The order of 2 forms of C₂H₃NO, by two-sided energy bounds

A. Nitrosoethylene, C₂H₃NO, is the planar all-trans zigzag CH₂–CH–N–O, numbered 1 to 4 in that order. Its chain bonds lie in the yz plane at ±30° to +y, with the even atoms towards +z, and all its angles are 120°. It has C1–C2 = 1.34, C2–N3 = 1.41, N3–O4 = 1.21 and C–H = 1.09 Å. Its state is the lowest ¹A′ in Cs, from π₁² π₂².
B. C₂H₃NO is the planar all-trans zigzag NH–CH–CH–O, numbered 1 to 4 in that order. Its chain bonds lie in the yz plane at ±30° to +y, with the even atoms towards +z, and all its angles are 120°, with the zigzag continued by the H on N1. It has N1–C2 = 1.27, C2–C3 = 1.49, C3–O4 = 1.21, N–H = 1.01 and C–H = 1.09 Å. Its state is the lowest ¹A′ in Cs, from π₁² π₂².

At each geometry Ĥ is the Coulomb Hamiltonian of 4 π electrons (26 more are frozen) in 4 orbitals: the highest occupied π orbitals of restricted Hartree–Fock in cc-pVDZ, and the virtual combinations that complete the STO-3G π space by largest overlap. Its rounded integrals define a finite-basis problem, not the continuum one. Bound the energy differences, in mEh, from k Lanczos steps on each Hartree–Fock (HF) determinant. Bounds are rounded outwards. Widths are taken from the printed bounds; other table entries, intermediate steps and diagnostics use unrounded values.

As exceptions, Ritz differences, bounds on differences and percentages based on them come from bounds that are already rounded. The percentage after “at least” is rounded down.

Count each spectrum from its own HF energy (−206.691 Eh for A), so that the first Lanczos element is a₁ = 0. Later diagonal elements are a_k, and off-diagonal ones b_k. β is the second level rounded down, proved by an untimed Cholesky factorization of the whole matrix with its lowest state lifted. Percentages are the largest uncertified weights of excitations.
form | HF energy | states | second level | β | largest part of b₁² | b₁ | a₂ | b₂
A | 0 | 20 | 32% π₂ → π₃ | 262 | 29% π₁² → π₃² | 226.28 | 779.61 | 297.00
B | −80.8283 | 20 | 25% π₁ → π₃ | 329 | 28% π₁ π₂ → π₃ π₄ | 222.93 | 813.47 | 290.07

The lowest Ritz value U is an upper bound, and Temple's U − σ²/(β − U) a lower one. Lehmann's, the best from the same moments, is the lowest level after adding the diagonal element that makes β an eigenvalue. Take k = 2. For B, U = 813.47/2 − √(813.47²/4 + 222.93²) ≈ −57.09, with the residual σ = 290.07×57.09/√(222.93² + 57.09²) = 71.96, so Temple gives −57.09 − 71.96²/386.09 ≈ −70.6. Lehmann's extra element is 329 + 290.07²/(813.47 − 329 + 222.93²/329) = 461.4, which gives −68.7. For A, U = 779.61/2 − √(779.61²/4 + 226.28²) ≈ −60.92, with the residual σ = 297.00×60.92/√(226.28² + 60.92²) = 77.21, so Temple gives −60.92 − 77.21²/322.92 ≈ −79.4. Lehmann's extra element is 262 + 297.00²/(779.61 − 262 + 226.28²/262) = 385.7, which gives −76.9.

To enclose the difference between A and B (uncertified, 75.28), start from that of the HF energies, add a bound on the first one's correlation energy, and subtract the opposite bound on the second's. The correlation energies shown use Lehmann's bound:
k | ms | correlation, B | correlation, A | Ritz difference (no bound) | Temple | Lehmann | width/difference
1 | 0.2 | [−151.1, 0] | [−195.5, 0] | 80.8 | [−114.7, 232.0] | [−114.7, 232.0] | 4.6
2 | 0.4 | [−68.7, −57.0] | [−76.9, −60.9] | 76.9 | [58.4, 90.6] | [60.9, 88.7] | 0.37
3 | 0.5 | [−62.2, −60.8] | [−68.0, −65.8] | 75.83 | [73.1, 77.5] | [73.6, 77.3] | 0.049
4 | 0.6 | [−61.64, −61.49] | [−67.31, −66.89] | 75.43 | [74.76, 75.62] | [75.00, 75.58] | 0.0077
6 | 0.8 | [−61.590, −61.584] | [−67.141, −67.125] | 75.29 | [75.265, 75.297] | [75.271, 75.294] | 0.00031

Against the uncertified −61.588 and −67.133, the printed upper bounds at k = 4 are off by 0.098 and 0.243, which cancel to 0.145 in their difference. In the enclosure they add, along with Lehmann's 0.052 and 0.177, to 0.57 before its own rounding. The first row to prove that A lies above B is k = 2. Correlation within this space lowers the difference by at least 6.8%.

form | largest weights (uncertified) | correlation, k = 6 | above B | kJ/mol | CCSD(T), kJ/mol
A | 91% RHF and 1.9% π₁² → π₃² | [−67.141, −67.125] | [75.271, 75.294] | [197.62, 197.69] | 182.1
B | 92% RHF and 2.1% π₂² → π₃² | [−61.590, −61.584] | 0 | 0 | 0

The last column, uncertified, correlates the valence electrons in all of cc-pVDZ. It puts A 7.9% below the middle of its interval, an effect of the small space that the bounds do not cover.